The one-dimensional soft-Coulomb model of H₃

Three electrons on a continuous line repel by w(r) = 1/√(r² + 1), in atomic units. Fixed nuclei of charges 1, 1 and 1 at x = −3.25, 0.75 and 3.25 attract each with v(x) = −1/√((x + 3.25)² + 1) − 1/√((x − 0.75)² + 1) − 1/√((x − 3.25)² + 1). E is the lowest quartet, and E′ the second quartet. Nuclear repulsion is not included.

Bounds, including those on v and orbital energies, are rounded outwards (lower ones down, upper ones up). Gaps come from the printed numbers.

Cutting the line at ±24 with Neumann conditions can only lower E, and v ≥ −0.128 outside. With one, two or three electrons out there, their repulsion dropped and the rest bounded as below, the energy is at least −2.271 − 0.128 = −2.399, −1.389 − 2 × 0.128 = −1.645 or −3 × 0.128 = −0.384. So a lower bound for |x| < 24 holds on the whole line, up to −2.399.

At the nuclei, v(−3.25) = −1 − 1/√17 − 1/√43.25 = −1.395, v(0.75) = −1/√17 − 1 − 1/√7.25 = −1.614 and v(3.25) = −1/√43.25 − 1/√7.25 − 1 = −1.523. Inside the cuts, orbitals 1 to 7 have energies of at least −1.389, −1.137, −1.002, −0.688, −0.506, −0.378, −0.286. Dropping w gives E ≥ −1.389 − 1.137 − 1.002 = −3.528.

A preliminary trial state gives E ≤ −2.7. Bazley's inequality w ≥ P[P(w + c)⁻¹P]⁻¹P − c holds for any projection P and shift c > 0. If P keeps the orbital products with energy under the cutoff −2.7 + 3c, all others stay at or above −2.7, and a finite matrix gives the bound. Projected singly, the pairs in the orbitals (1,2,3), even or odd under exchange, would trade means for harmonic means:
pair | number | ⟨w⟩ | 1/⟨1/(w + 0.02)⟩ − 0.02
(1,2) odd | 1 | 0.380 − 0.081 ≈ 0.299 | 0.254
(1,3) odd | 1 | 0.411 − 0.085 ≈ 0.326 | 0.273
(2,3) odd | 1 | 0.413 − 0.164 ≈ 0.249 | 0.198
First order is about −3.528 + 0.299 + 0.326 + 0.249 ≈ −2.654. The cutoff −2.64 keeps 15 quartets and gives −2.724. The best trial state's main configurations in the first eight orbitals have these uncertified weights.
orbitals | energy | in that matrix's lowest state | in the best trial state
(1,2,3) | −1.389 − 1.137 − 1.002 = −3.528 | 0.9158 | 0.8981
(1,3,4) | −1.389 − 1.002 − 0.688 = −3.079 | 0.0555 | 0.0600
(1,2,5) | −1.389 − 1.137 − 0.506 = −3.032 | 0.0237 | 0.0301
(2,3,4) | −1.137 − 1.002 − 0.688 = −2.827 | 0.0037 | 0.0058
(3,4,5) | −1.002 − 0.688 − 0.506 = −2.196 | left out | 0.0011
(2,3,5) | −1.137 − 1.002 − 0.506 = −2.645 | 0.0007 | 0.0008
(2,3,7) | −1.137 − 1.002 − 0.286 = −2.425 | left out | 0.0004
all others | – | 0.0006 | 0.0037

Rayleigh–Ritz with walls at ±24 gives upper bounds, and gaps are relative to w's effect, 0.818.
c | cutoff | Neumann states | lower | upper | gap | time
0.02 | −2.64 | 15 | −2.724 | −2.704 | 2.4% | 40 ms
0.15 | −2.25 | 46 | −2.7151 | −2.7057 | 1.1% | 50 ms
0.3 | −1.8 | 117 | −2.7122 | −2.7089 | 0.40% | 60 ms
0.7 | −0.6 | 845 | −2.71052 | −2.70991 | 0.075% | 0.34 s
So −2.71052 ≤ E ≤ −2.70991. The trial state has ⟨Σw⟩ ≈ 0.763 and largest natural occupations 0.999, 0.997, 0.997, 0.003, with 1.03, 0.95 and 1.02 electrons nearest to x = −3.25, 0.75 and 3.25.

The same method encloses the other state.
state | bound without w (inside the cuts) | main orbitals and weight | lower | upper | minus E
second quartet | −3.214 | (1,2,4), 53% | −2.42502 | −2.42464 | [0.28489, 0.28588]

Moving the three nuclei gives:
spacings | nuclear repulsion | that plus E | E′ − E
3, 1.5 | w(1.5) + w(3) + w(4.5) = 1.0879 | [−1.8034, −1.8007] | [0.1915, 0.1954]
3.5, 2 | w(2) + w(3.5) + w(5.5) = 0.9008 | [−1.8938, −1.8919] | [0.24107, 0.24394]
4, 2.5 | w(2.5) + w(4) + w(6.5) = 0.765983 | [−1.94454, −1.94392] | [0.28489, 0.28588]
4.5, 3 | w(3) + w(4.5) + w(7.5) = 0.6653 | [−1.97348, −1.97269] | [0.31778, 0.31925]
5.5, 4 | w(4) + w(5.5) + w(9.5) = 0.5261 | [−1.99784, −1.99757] | [0.35718, 0.35874]
The total falls at each step outwards.